Exactly solvable pieces for the spin-3/2 Heisenberg model on the pendant-spin triakis triangular lattice, J = (2/3, 1/2, −1, 1/4)

Spins 3/2 sit on the infinite triakis triangular lattice with one extra site hanging from every site. Its 2D cell has six sites (A, B1, B2, C, D1, D2), and A(1,0) is A shifted by (1,0) cells. Each cell's twelve bonds form four symmetry classes:
class 1, J₁ = 2/3: A–A(1,0), A–A(0,1), A–A(1,−1) (making a connected net)
class 2, J₂ = 1/2: A–B1, A–B1(−1,0), A–B1(0,−1), A–B2, A–B2(1,0), A–B2(0,1) (making a connected net)
class 3, J₃ = −1: A–C (to the pendant sites, making dimers)
class 4, J₄ = 1/4: B1–D1, B2–D2 (to the pendant sites, making dimers)
H = Σ J Sᵢ·Sⱼ counts each bond once, with ħ = 1. Bound the ground-state energy per site, e.

Decimal bounds are rounded outwards (lower ones down, upper ones up). Gaps and percentages come from the printed numbers.

Let cₖ be the mean of ⟨S·S⟩ over class k. The classes have 1/2, 1, 1/6 and 1/3 bonds per site, so e = (1/3)c₁ + (1/2)c₂ − (1/6)c₃ + (1/12)c₄. An operator inequality on a small piece, averaged over its symmetry copies, constrains c₁, c₂, c₃ and c₄ in any state. Minimizing e under such constraints gives a lower bound. A piece's sites are numbered as listed, and a sum of spins shares its letter with its quantum number.

Single bonds allow −15/4 ≤ c₁, c₂, c₃, c₄ ≤ 9/4, so e ≥ −61/16, with the optimum c = (−15/4, −15/4, 9/4, −15/4).

Stars.
(a) On the four-arm star {B1, A, D1, A(1,0), A(0,1)}, K = S₂+S₃+S₄+S₅ and T = S₁+K give S₁·K = (1/2)T(T+1) − (1/2)K(K+1) − 15/8, with minimum −21/2 at (K, T) = (6, 9/2) (next −9 at (5, 7/2), then −15/2 at (4, 5/2)). Its bonds 1–2, 1–4, 1–5 (class 2) and 1–3 (class 4) give 3c₂ + c₄ ≥ −21/2, which the last optimum's −15 violates.
(b) On the six-arm star {A, A(1,0), A(−1,0), A(0,1), A(0,−1), A(1,−1), A(−1,1)}, K = S₂+…+S₇ and T = S₁+K give S₁·K = (1/2)T(T+1) − (1/2)K(K+1) − 15/8, with minimum −15 at (K, T) = (9, 15/2) (next −27/2 at (8, 13/2), then −12 at (7, 11/2)). Its six bonds of class 1 give 6c₁ ≥ −15, which the last optimum's −45/2 violates.
(c) On the twelve-arm star {A, B1, B2, A(1,0), A(−1,0), A(0,1), A(0,−1), B1(−1,0), B1(0,−1), B2(1,0), B2(0,1), A(1,−1), A(−1,1)}, K = S₂+…+S₁₃ and T = S₁+K give S₁·K = (1/2)T(T+1) − (1/2)K(K+1) − 15/8, with minimum −57/2 at (K, T) = (18, 33/2) (next −27 at (17, 31/2), then −51/2 at (16, 29/2)). Its six class-1 and six class-2 bonds give 6c₁ + 6c₂ ≥ −57/2, which the last optimum's −45 violates.
By c₃ ≤ 9/4, (a), (b) and (c), e = (1/6)(−c₃) + (1/12)(3c₂ + c₄) + (1/72)(6c₁) + (1/24)(6c₁ + 6c₂) ≥ −3/8 − 7/8 − 5/24 − 19/16 = −127/48, now at c = (−5/2, −9/4, 9/4, −15/4).

Simplices.
(d) On the tetrahedron {A, B1, A(1,0), A(0,1)}, T = S₁+S₂+S₃+S₄ gives S₁·S₂ + S₁·S₃ + S₁·S₄ + S₂·S₃ + S₂·S₄ + S₃·S₄ = (1/2)T(T+1) − 15/2, with minimum −15/2 at T = 0 (next −13/2 at 1, then −9/2 at 2). Its bonds 1–3, 1–4, 3–4 (class 1) and 1–2, 2–3, 2–4 (class 2) give 3c₁ + 3c₂ ≥ −15/2, which the last optimum's −57/4 violates.
The new optimum also rests on a piece of an earlier kind.
(e) On the three-arm star {B1, A, D1, A(1,0)}, K = S₂+S₃+S₄ and T = S₁+K give S₁·K = (1/2)T(T+1) − (1/2)K(K+1) − 15/8, with minimum −33/4 at (K, T) = (9/2, 3) (next −27/4 at (7/2, 2), then −21/4 at (5/2, 1)). Its bonds 1–2, 1–4 (class 2) and 1–3 (class 4) give 2c₂ + c₄ ≥ −33/4, which the last optimum's −33/4 just meets.
By c₃ ≤ 9/4, (e) and (d), e = (1/6)(−c₃) + (1/12)(2c₂ + c₄) + (1/9)(3c₁ + 3c₂) ≥ −3/8 − 11/16 − 5/6 = −91/48, now at c = (−1/4, −9/4, 9/4, −15/4).

Complete multipartite pieces gain nothing, as c = (−1/4, −9/4, 9/4, −15/4) still satisfies all 5 inequalities kept for these pieces, which aren't listed here.

Pieces with weighted inner bonds.
(f) On the tetrahedron {B1, A, A(1,0), A(0,1)}, K = S₂+S₃+S₄ and T = S₁+K give 5S₁·K + 3(S₂·S₃ + S₂·S₄ + S₃·S₄) = (5/2)T(T+1) − K(K+1) − 105/4, with minimum −30 at (K, T) = (3/2, 0) and (5/2, 1) (next −27 at (7/2, 2), then −25 at (3/2, 1)). Its bonds 2–3, 2–4, 3–4 (class 1) and 1–2, 1–3, 1–4 (class 2), counted with their weights, give 9c₁ + 15c₂ ≥ −30, which the last optimum's −36 violates.
(g) On the 5-site piece {B1, D1, A, A(1,0), A(0,1)}, K = S₃+S₄+S₅, L = S₂+K and T = S₁+L give 5S₁·L + 3(S₃·S₄ + S₃·S₅ + S₄·S₅) = (5/2)T(T+1) − (5/2)L(L+1) + (3/2)K(K+1) − 105/4, with minimum −165/4 at (K, L, T) = (3/2, 3, 3/2) and (5/2, 4, 5/2) (next −153/4 at (1/2, 2, 1/2) and (7/2, 5, 7/2)). Its bonds 3–4, 3–5, 4–5 (class 1), 1–3, 1–4, 1–5 (class 2) and 1–2 (class 4), counted with their weights, give 9c₁ + 15c₂ + 5c₄ ≥ −165/4, which the last optimum's −219/4 violates.
(h) On the 6-site piece {A, A(1,0), B1, A(0,1), B2(1,0), A(1,−1)}, K = S₁+S₂, L = S₃+S₄, M = S₅+S₆, N = L+M and T = K+N give 2K·N + 2S₅·S₆ + 2S₃·S₄ + 3S₁·S₂ = T(T+1) − N(N+1) + M(M+1) + L(L+1) + (1/2)K(K+1) − 105/4, with minimum −105/4 at (K, L, M, N, T) = (0, 0, 0, 0, 0), (3, 2, 2, 4, 1), (3, 2, 3, 5, 2) and (3, 3, 3, 6, 3) (next −101/4), up to swapping like groups of sites. Its five class-1 and six class-2 bonds, counted with their weights, give 11c₁ + 12c₂ ≥ −105/4, which the last optimum's −119/4 violates.
By c₃ ≤ 9/4, (f), (g) and (h), e = (1/6)(−c₃) + (11/1140)(9c₁ + 15c₂) + (1/60)(9c₁ + 15c₂ + 5c₄) + (1/114)(11c₁ + 12c₂) ≥ −3/8 − 11/38 − 11/16 − 35/152 = −481/304, now at c = (−45/76, −125/76, 9/4, −9/4).

Trial states give upper bounds.
Point the spins in a plane, with A at 0°, B1 at 90°, B2 at 270°, C at 0°, D1 at 270°, D2 at 90°, and turn them by 210° and 270° per cell along the two axes. Then c₁ = (3/4)cos 60° + (3/4)cos 90° + (3/4)cos 150°, c₂ = (3/4)cos 90° + (3/4)cos 120° + (3/4)cos 180°, c₃ = (9/4)cos 0° and c₄ = (9/4)cos 180°, so e ≤ −1.2165.
Put B1 and B2 down and A, C, D1 and D2 up, reversing with each step along the second axis. Then 2 of 3, 4 of 6, 0 of 1 and 2 of 2 bonds are antiparallel, so c = (−3/4, −3/4, 9/4, −9/4) and e ≤ −19/16 = −1.1875.
On each antiparallel bond, with i up and j down, now apply exp(−2iθ SˣᵢSʸⱼ), and write s = sin θ, u = cos θ. These gates commute, and a partner of spin S shortens a site's mean spin by u^(2S). Summing 2S over a site's partners gives m = 24 (A), 9 (B1, B2), 0 (C) and 3 (D1, D2). With g = uᵐ⁻¹, a gated bond's ⟨S·S⟩ is multiplied by gᵢgⱼ + s(gᵢ + gⱼ), and any other's by u^(2S) for each partner that its ends don't share:
  c₁ = (3/4)u²⁴ − (3/2)u⁴⁶ − 3su²³
  c₂ = (3/4)u²¹ − (3/2)u³¹ − (3/2)su⁸ − (3/2)su²³
  c₃ = (9/4)u²⁴
  c₄ = −(9/4)u¹⁰ − (9/4)su² − (9/4)su⁸
At s = 0.06, c ≈ (−0.8350, −0.8714, 2.1547, −2.4774) and e ≤ −1.2796.

Each row keeps the pieces above it, except in the last column. Gaps run from the exact fractions above to the −1.2796 of the gated state, relative to its magnitude.
pieces added | inequalities kept for these pieces (the strongest for each left side) | e ≥ | gap | e ≥ from these and single bonds
single bonds | 8 | −3.8125 | 198% | −3.8125
stars | 16 | −2.6459 | 107% | −2.6459
simplices | 3 | −1.8959 | 48% | −1.9792
complete multipartite pieces | 5 | −1.8959 | 48% | −2.9375
pieces with weighted inner bonds | 152 | −1.5823 | 24% | −1.5823
The last column also rests on:
  c₁ + 2c₂ ≥ −21/4, from equal weights on the triangle {A, B1, A(0,1)}
  2c₁ + 4c₂ ≥ −33/2, from equal weights on the complete bipartite graph of 2 + 3 sites {A, A(1,0), B1, A(0,1), B2(1,0)}
  4c₁ + 4c₂ ≥ −21, from equal weights on the complete bipartite graph of 2 + 4 sites {A, A(1,0), B1, A(0,1), B2(1,0), A(1,−1)}
  for simplices, e = (1/6)(−c₃) + (1/12)c₄ + (1/6)(c₁ + 2c₂) + (1/18)(3c₁ + 3c₂) ≥ −3/8 − 5/16 − 7/8 − 5/12 = −95/48
  for complete multipartite pieces, e = (1/6)(−c₃) + (1/12)c₄ + (1/12)(2c₁ + 4c₂) + (1/24)(4c₁ + 4c₂) ≥ −3/8 − 5/16 − 11/8 − 7/8 = −47/16
Of the inequalities kept in all rows together, 165 aren't printed above, as no bound in the table needs them.

So −1.5823 ≤ e ≤ −1.2796. The gated state leaves slack 0.0953 in c₃ ≤ 9/4, 9.4140 in (f), 8.2770 in (g) and 6.6082 in (h). Multiplied by 1/6, 11/1140, 1/60 and 1/114, that is 5%, 30%, 46% and 19% of the gap of 0.3027. With e ≤ −1.2796, single bonds and the lettered inequalities force c₁ ≥ −2.500; −3.350 ≤ c₂ ≤ 0.483; c₃ ≥ 0.434; c₄ ≤ 1.382.